Choosing moments to bound the energy of a seven-site cluster with 15 bonds in the Hubbard model

The seven sites have one orbital each, and the 15 bonds are 1–2–…–7, 1–3, 1–5, 1–6, 1–7, 2–5, 2–6, 3–5, 3–6 and 4–7. The Hamiltonian is H = −t Σ hᵢⱼ + U Σ nᵢ↑nᵢ↓, where hᵢⱼ = Σσ (c†ᵢσ cⱼσ + h.c.) hops along a bond. Here t = 1 and U = 8, so energies are in units of t.

E₀ is the lowest energy of this finite lattice model with six electrons. Which of 10 families of constraints raise a lower bound on it most?

Bounds are rounded outwards (lower ones down, upper ones up), and in the table of candidates, shares between 1.5% and 2% are rounded down. Unless stated otherwise, gaps and percentages come from the printed numbers.

The one-electron levels are −4.471, −0.739, −0.414, 1 (twice), 1.210 and 2.414, so six free electrons close a shell below a gap of 1.414, at a total of −11.25. With the interaction, the best determinant found, which breaks spin symmetry with |n↑ − n↓| up to 0.93, gives E₀ ≤ −4.177, and a Lanczos vector of spin 0 over 1225 determinants gives E₀ ≤ −5.421. Their difference, 1.244, serves as the correlation energy.

A ground state makes the matrix ⟨A†B⟩ positive semidefinite for A, B in any list of operators, and has ⟨A†(Σnᵢ − 6)⟩ = 0, so the least ⟨H⟩ under these conditions is a lower bound. The first list has 1, cᵢσ, nᵢ, nᵢ↑nᵢ↓, cᵢ↑cᵢ↓, the spins Sᵢ and their adjoints. Averaging over spin rotations and the eight permutations of the sites that preserve H leaves 52 unknown moments, and the bound is −10.718. No state has the optimal moments found. They make site 4 empty, single and double with probabilities p₀ = 0.000, p₁ = 1.000 and p₂ = 0.000, for which Cauchy–Schwarz limits √(⟨h₃₄⟩² + ⟨h₄₅⟩² + ⟨h₄₇⟩²) to √(8p₁)(√p₀ + √p₂) = 0.00, yet they have √(0.987² + 0.987² + 0.876²) = 1.65.

At site 4 the equations of motion are
  [c₄↑, H] = −c₃↑ − c₅↑ − c₇↑ + 8n₄↓c₄↑,
  [n₄↓c₄↑, H] = 8n₄↓c₄↑ − (n₄↓c₃↑ − S⁻₄c₃↓ + c†₃↓c₄↑c₄↓) − (n₄↓c₅↑ − S⁻₄c₅↓ + c†₅↓c₄↑c₄↓) − (n₄↓c₇↑ − S⁻₄c₇↓ + c†₇↓c₄↑c₄↓).
They suggest some of these 10 candidates, each taken together with adjoints, spin-rotated images and i ↔ j:
- Hubbard operators: nᵢ↓cᵢ↑ on the 7 sites
- bond hops: c†ᵢσ cⱼσ′ on the 15 bonds
- spin-dressed electrons: Sᶻᵢcⱼ↑ + S⁻ᵢcⱼ↓ on the 15 bonds
- charge-dressed electrons: nᵢcⱼ↑ on the 15 bonds
- pair-dressed holes: c†ⱼ↓cᵢ↑cᵢ↓ on the 15 bonds
- spin-3/2 operators: S⁺ᵢcⱼ↓ on the 15 bonds
- distant pair dressings: c†ₖ↓cᵢ↑cᵢ↓ on the 6 pairs i, k two bonds apart
- distant hops: c†ᵢσ cₖσ′ on the 6 pairs i, k two bonds apart
- three-site density matrices: ρ ⪰ 0 on the 28 connected triples
- stationarity conditions: ⟨[H, A†B]⟩ = 0, true of any eigenstate, for A and B of the form cᵢ↑ or nᵢ↓cᵢ↑

Each round tries every candidate left. The table gives the share of the remaining gap that it closes, and the best is kept. A row ends when its family is kept. We stop after six rounds. Figures for sets whose bounds aren't printed use unrounded values.

candidate | round 1 | round 2 | round 3 | round 4 | round 5 | round 6
Hubbard operators | 70%
bond hops | 63% | 35% | 3% | 1.5% | 0.1% | 0.2%
spin-dressed electrons | 0% | 73%
charge-dressed electrons | 27% | 23% | 19%
pair-dressed holes | 34% | 6% | 9% | 13% | 13%
spin-3/2 operators | 0% | 0% | 7% | 5% | 0.2% | <0.1%
distant pair dressings | 10% | 2% | 2% | 5% | 9% | 14%
distant hops | 12% | 0% | 4% | 8% | 3% | 1%
three-site density matrices | 53% | 47% | 18% | 17%
stationarity conditions | 0% | 3% | 1% | 1.6% | 4% | 6%

round | added | moments | largest block | seconds for the kept set | E₀ ≥ | gap/correlation energy
1 | Hubbard operators | 70 | 6 | 0.04 | −6.996 | 127%
2 | spin-dressed electrons | 181 | 14 | 0.09 | −5.845 | 34%
3 | charge-dressed electrons | 332 | 22 | 0.5 | −5.764 | 28%
4 | three-site density matrices | 575 | 22 | 0.8 | −5.705 | 23%
5 | pair-dressed holes | 716 | 30 | 1.0 | −5.667 | 20%
6 | distant pair dressings | 814 | 34 | 1.6 | −5.632 | 17%

The spin-dressed electrons work together with the Hubbard operators: they raise the bound by under 0.001 in round 1, but by 1.151 in round 2. Once the Hubbard operators are in, the gain from bond hops falls from 3.346 to 0.558. Leaving one family out of the final set multiplies its gap by 5.4 (Hubbard operators), 3.0 (spin-dressed electrons), 1.29 (charge-dressed electrons), 1.23 (three-site density matrices), 1.23 (pair-dressed holes) and 1.17 (distant pair dressings).

Here are some uncertified moments of the optima found, beside the symmetry-averaged trial state's. Spin correlations are left out where the energy needn't fix them yet.

moment | round 1 | round 2 | round 6 | trial state
⟨n₁⟩ | 0.892 | 0.841 | 0.834 | 0.825
⟨n₂⟩ | 0.755 | 0.862 | 0.878 | 0.909
⟨n₄⟩ | 0.839 | 0.888 | 0.894 | 0.895
⟨n₁↑n₁↓⟩ | 0.033 | 0.033 | 0.034 | 0.032
⟨n₂↑n₂↓⟩ | 0.026 | 0.031 | 0.033 | 0.036
⟨n₄↑n₄↓⟩ | 0.008 | 0.033 | 0.036 | 0.043
⟨h₁₂⟩ | 0.635 | 0.484 | 0.457 | 0.394
⟨h₁₃⟩ | 0.424 | 0.235 | 0.229 | 0.178
⟨h₁₆⟩ | 0.394 | 0.731 | 0.811 | 1.006
⟨h₁₇⟩ | 0.692 | 0.691 | 0.656 | 0.632
⟨h₄₇⟩ | 0.596 | 0.566 | 0.568 | 0.611
⟨S₁·S₂⟩ | – | −0.109 | −0.106 | −0.016
⟨S₁·S₃⟩ | – | −0.101 | −0.042 | −0.002
⟨S₁·S₆⟩ | – | −0.221 | −0.274 | −0.444
⟨S₁·S₇⟩ | – | −0.180 | −0.171 | −0.109

The mean occupations per one-electron orbital, each rounded on its own, are:

level | round 1 | round 2 | round 6 | trial state
−4.471 | 1.933 | 1.778 | 1.770 | 1.740
−0.739 | 1.244 | 1.346 | 1.337 | 1.390
−0.414 | 1.203 | 1.381 | 1.388 | 1.436
1.000 | 0.695 | 0.475 | 0.428 | 0.322
1.210 | 0.227 | 0.350 | 0.417 | 0.485
2.414 | 0.003 | 0.195 | 0.231 | 0.304

With the multipliers checked in interval arithmetic, the families kept give −5.632 ≤ E₀ ≤ −5.421. For other values of U, here is the bracket with the first list and Hubbard operators, and the share of it that one more family closes.

U | −8 | −2 | 1 | 2 | 4 | 16
E₀ ≤ | −28.128 | −14.617 | −9.861 | −8.696 | −7.037 | −4.290
E₀ ≥ | −29.072 | −14.798 | −9.933 | −8.980 | −7.912 | −5.987
bond hops | 12% | 14% | 20% | 26% | 32% | 30%
spin-dressed electrons | 16% | 52% | 73% | 76% | 76% | 72%
charge-dressed electrons | 61% | 58% | 52% | 40% | 25% | 24%
pair-dressed holes | 15% | 22% | 15% | 7% | 3% | 5%
spin-3/2 operators | 0% | 0% | 0% | 0% | 0% | 0%
distant pair dressings | 11% | 21% | 12% | 6% | 3% | 2%
distant hops | 0% | 0% | 0% | 0% | 0% | 0%
three-site density matrices | 59% | 44% | 33% | 32% | 38% | 60%
stationarity conditions | 3% | 1% | 0.4% | 0.1% | 2% | 2%